Quenched free energy of a disordered Ising ladder

Ising spins ± sit on an infinite two-leg ladder. A step adds a rung, with weight u if its spins are equal or v if not, times x and y for equal spins along the first and second leg. Steps are independently of type A with y = 1 or B with y = 2, equally likely, and x = 4, u = 1 and v = 2 throughout. Bound γ = lim ⟨ln Z⟩/N = −βf per step.

Bounds are rounded outwards (lower ones down, upper ones up), as are the least and greatest ratios below. Gaps come from the printed numbers.

The state is the last rung, parallel or opposite. From the old state (row) to the new (column), the transfer matrices are A = [5 10; 5 10] and B = [9 12; 6 18].

By Jensen, averaging Z itself bounds γ from above: (1/2)A + (1/2)B = [14 22; 11 28]/2 has the characteristic polynomial 2λ² − 42λ + 75 and top eigenvalue (21 + √291)/2 ≈ 19.0294, so γ ≤ 2.9460. Multiplying each type's matrix by some c > 0 only adds ⟨ln c⟩ to γ, but can improve this annealed bound (Morita). Annealing shifts the types' frequencies to 0.393 and 0.607, and c = (3, 2) counters that. It gives [33 54; 27 66]/2, with eigenvalue (99 + 3√769)/4 ≈ 45.5481, and subtracting (1/2) ln 3 + (1/2) ln 2 leaves γ ≤ 2.9229. Such weights on runs of 2, 3 and 4 steps give 2.9228028, 2.9228028 and 2.9228028. From below, ln Z is convex in the entries' logarithms, so each entry may be replaced by its geometric mean: [6.70820 10.9545; 5.47723 13.4164] has eigenvalue 18.5033, and γ ≥ 2.9179.

End the product of matrices with the column e = (1, 1), which doesn't change γ. A step M after the k steps W multiplies Z by a weighted mean of the ratios of WMe's components to We's, whatever came earlier. So the mean logarithms of the least and greatest ratio bound γ.
k = 0: Ae = (15, 15): 15; Be = (21, 24): 21 to 24. So (1/2) ln 15 + (1/2) ln 21 ≤ γ ≤ (1/2) ln 15 + (1/2) ln 24, or 2.876 ≤ γ ≤ 2.944.
k = 1: AAe = (225, 225): 15; ABe = (345, 345): 23; BAe = (315, 360): 15; BBe = (477, 558): 159/7 to 93/4. So (1/2) ln 15 + (1/4) ln 23 + (1/4) ln(159/7) ≤ γ ≤ (1/2) ln 15 + (1/4) ln 23 + (1/4) ln(93/4), or 2.9186 ≤ γ ≤ 2.9245.
k = 2: AAAe = (3375, 3375): 15; AABe = (5175, 5175): 23; ABAe = (5175, 5175): 15; ABBe = (7965, 7965): 531/23; BAAe = (4725, 5400): 15; BABe = (7245, 8280): 23; BBAe = (7155, 8370): 15; BBBe = (10989, 12906): 1221/53 to 717/31. So 2.92244 ≤ γ ≤ 2.92295.
k = 3: AAAAe = (50625, 50625): 15; AAABe = (77625, 77625): 23; AABAe = (77625, 77625): 15; AABBe = (119475, 119475): 531/23; ABAAe = (77625, 77625): 15; ABABe = (119025, 119025): 23; ABBAe = (119475, 119475): 15; ABBBe = (184005, 184005): 1363/59; BAAAe = (70875, 81000): 15; BAABe = (108675, 124200): 23; BABAe = (108675, 124200): 15; BABBe = (167265, 191160): 531/23; BBAAe = (107325, 125550): 15; BBABe = (164565, 192510): 23; BBBAe = (164835, 193590): 15; BBBBe = (253773, 298242): 23.093 to 23.109. The unrounded ratios give 2.922772 ≤ γ ≤ 2.922815.

Gaps are relative to the plain annealed bound's excess over the last row's midpoint, 0.0232.
k | sequences | γ ≥ | γ ≤ | gap | time
3 | 16 | 2.922772 | 2.922815 | 0.19% | <0.01 s
4 | 32 | 2.9228002 | 2.9228038 | 0.016% | <0.01 s
5 | 64 | 2.92280251 | 2.92280282 | 0.0013% | <0.01 s

The periodic chain AB = [105 240; 105 240] grows at 2.9218 per step, below γ. Long pure stretches, with eigenvalues 15 and (27 + 3√41)/2, give 2.9240, above γ.